The order of the low levels of HeH₃³⁺ (60° rhombus, R = 1.5 bohr)

Two electrons move in the continuum around fixed nuclei: H(1), He, H(2) and H(3) go round a rhombus of side R, whose angle at H(1) is 60°, where R = 1.5. In atomic units Ĥ = h₁ + h₂ + 1/r₁₂, with h = −∇²/2 − 1/r_H(1) − 2/r_He − 1/r_H(2) − 1/r_H(3). Energies omit the nuclear repulsion, 2·1/1.5 + 3·2/1.5 + 1/2.598 ≈ 5.718. The point group is C2v, with H(1) at (0, 1.30, −0.15), He at (0, 0, 0.60), H(2) at (0, −1.30, −0.15) and H(3) at (0, 0, −0.90). Levels are numbered 1¹A₁, 2¹A₁, … in each sector. How much of their order can be proved?

Bounds are rounded outwards (lower ones down, upper ones up). Gaps come from the printed numbers.

The states of h below −0.61 are counted by the eigenvalues above 1 of its Birman–Schwinger kernel. Expanding that in 2024 Sturmians, with a bound on the rest, shows that eigenvalue number 30 is at most 0.973, so there are only 29: 12×a₁ + 7×b₂ + 7×b₁ + 3×a₂. Gaussian orbitals |i⟩ approximate those, and 4×a₁ + 2×b₂ + a₂ + 2×b₁ more allow for correlation. Bounds on their residuals prove h ≥ Σ eᵢ|i⟩⟨i| − 0.61(1 − P), where P projects on all 38. These are the main ones used below, with their radius about the centre of charge, their mean inverse distance from each kind of centre (which shows where they sit) and their e:

orbital | √⟨r²⟩ | ⟨1/r_H(1)⟩ | ⟨1/r_He⟩ | ⟨1/r_H(3)⟩ | e
1a₁ | 0.952 | 0.72 | 1.88 | 0.79 | −4.094
2a₁ | 1.38 | 0.69 | 1.00 | 1.18 | −2.675
1b₂ | 1.56 | 0.94 | 0.72 | 0.66 | −2.544
1b₁ | 1.71 | 0.56 | 0.72 | 0.62 | −2.006
3a₁ | 2.0 | 0.70 | 0.68 | 0.64 | −1.839
4a₁ | 2.3 | 0.54 | 0.57 | 0.56 | −1.527
2b₂ | 2.3 | 0.52 | 0.54 | 0.51 | −1.384
1a₂ | 2.5 | 0.48 | 0.46 | 0.44 | −1.279
5a₁ | 2.7 | 0.43 | 0.52 | 0.50 | −1.262

Without repulsion a configuration has its bare energy, the sum of its e. A state with an electron outside P is only known to lie above −4.094 − 0.61 = −4.704, a ceiling on every bound from these orbitals. Bazley's projection restores part of the repulsion: by Cauchy–Schwarz, 1/r₁₂ is at least the operator that is (Q r₁₂ Q)⁻¹ on a set Q of configurations and 0 elsewhere, so that replacement lowers every level. Here Q holds all 1444 products, and the true Ĥ in the same space gives upper bounds (44 s). Each gap is relative to the level's distance below the one-electron ion at −4.092.

level | leading configuration (uncertified) | its bare energy | lower | upper | gap
1¹A₁ | (1a₁)² 94% | −4.094 − 4.094 = −8.188 | −7.177 | −7.115 | 2.1%
1³A₁ | 1a₁ 2a₁ 98% | −4.094 − 2.675 = −6.769 | −6.164 | −6.149 | 0.73%
1³B₂ | 1a₁ 1b₂ 98% | −4.094 − 2.544 = −6.638 | −6.053 | −6.036 | 0.87%
1¹B₂ | 1a₁ 1b₂ 96% | −4.094 − 2.544 = −6.638 | −5.932 | −5.886 | 2.6%
2¹A₁ | 1a₁ 2a₁ 90% | −4.094 − 2.675 = −6.769 | −5.929 | −5.866 | 3.6%
1³B₁ | 1a₁ 1b₁ 97% | −4.094 − 2.006 = −6.100 | −5.529 | −5.517 | 0.84%
1¹B₁ | 1a₁ 1b₁ 92% | −4.094 − 2.006 = −6.100 | −5.449 | −5.424 | 1.9%
2³A₁ | 1a₁ 3a₁ 97% | −4.094 − 1.839 = −5.933 | −5.419 | −5.404 | 1.1%
3¹A₁ | 1a₁ 3a₁ 90% | −4.094 − 1.839 = −5.933 | −5.361 | −5.328 | 2.7%
3³A₁ | 1a₁ 4a₁ 93% | −4.094 − 1.527 = −5.621 | −5.154 | −5.137 | 1.6%
4¹A₁ | 1a₁ 4a₁ 88% | −4.094 − 1.527 = −5.621 | −5.136 | −5.110 | 2.6%
2³B₂ | 1a₁ 2b₂ 93% | −4.094 − 1.384 = −5.478 | −5.026 | −5.011 | 1.6%
2¹B₂ | 1a₁ 2b₂ 88% | −4.094 − 1.384 = −5.478 | −5.019 | −4.999 | 2.2%
4³A₁ | 1a₁ 5a₁ 57% | −4.094 − 1.262 = −5.356 | −4.973 | −4.960 | 1.5%
1³A₂ | 1a₁ 1a₂ 94% | −4.094 − 1.279 = −5.373 | −4.959 | −4.946 | 1.5%
1¹A₂ | 1a₁ 1a₂ 93% | −4.094 − 1.279 = −5.373 | −4.956 | −4.942 | 1.6%

The same calculation puts every other level at −4.941 or above, so exactly 8·1 + 8·3 = 32 states lie lower, counting each level's spin and spatial degeneracy. The proved order is 1¹A₁ < 1³A₁ < 1³B₂ < {1¹B₂, 2¹A₁} < 1³B₁ < 1¹B₁ < 2³A₁ < 3¹A₁ < 3³A₁ < 4¹A₁ < {2³B₂, 2¹B₂} < 4³A₁ < {1³A₂, 1¹A₂}, with overlapping enclosures in braces. Repulsion puts 1³B₂ below 2¹A₁, although 1a₁ 1b₂ starts 0.131 above 1a₁ 2a₁.

Separate Temple–Lehmann bounds with correlated Gaussians narrow 1¹A₁ to [−7.1213269, −7.1212998], 1³A₁ to [−6.151334, −6.151226], 1³B₂ to [−6.0386789, −6.0386335] and 2¹A₁ to [−5.87553, −5.87486]. That sharpens the order to 1¹A₁ < 1³A₁ < 1³B₂ < 1¹B₂ < 2¹A₁ < 1³B₁ < 1¹B₁ < 2³A₁ < 3¹A₁ < 3³A₁ < 4¹A₁ < {2³B₂, 2¹B₂} < 4³A₁ < {1³A₂, 1¹A₂}.

Where one configuration makes up at least half of both a triplet and a singlet of the same symmetry, the best of these enclosures test Hund's rule. The means are those of the pure configuration in each spin:

configuration | levels | ⟨r₁₂⟩ | ⟨1/r₁₂⟩ | singlet − triplet | lower level
1a₁ 2a₁ | 1³A₁, 2¹A₁ | 1.79, 1.45 | 0.637, 0.969 | [0.275696, 0.276474] | triplet
1a₁ 1b₂ | 1³B₂, 1¹B₂ | 1.85, 1.56 | 0.620, 0.816 | [0.1066335, 0.1526789] | triplet
1a₁ 1b₁ | 1³B₁, 1¹B₁ | 1.91, 1.70 | 0.613, 0.760 | [0.068, 0.105] | triplet
1a₁ 3a₁ | 2³A₁, 3¹A₁ | 2.09, 2.02 | 0.551, 0.670 | [0.043, 0.091] | triplet
1a₁ 4a₁ | 3³A₁, 4¹A₁ | 2.30, 2.25 | 0.514, 0.580 | [0.001, 0.044] | triplet
1a₁ 2b₂ | 2³B₂, 2¹B₂ | 2.36, 2.33 | 0.501, 0.545 | [−0.008, 0.027] | undecided
1a₁ 1a₂ | 1³A₂, 1¹A₂ | 2.54, 2.53 | 0.456, 0.473 | [−0.010, 0.017] | undecided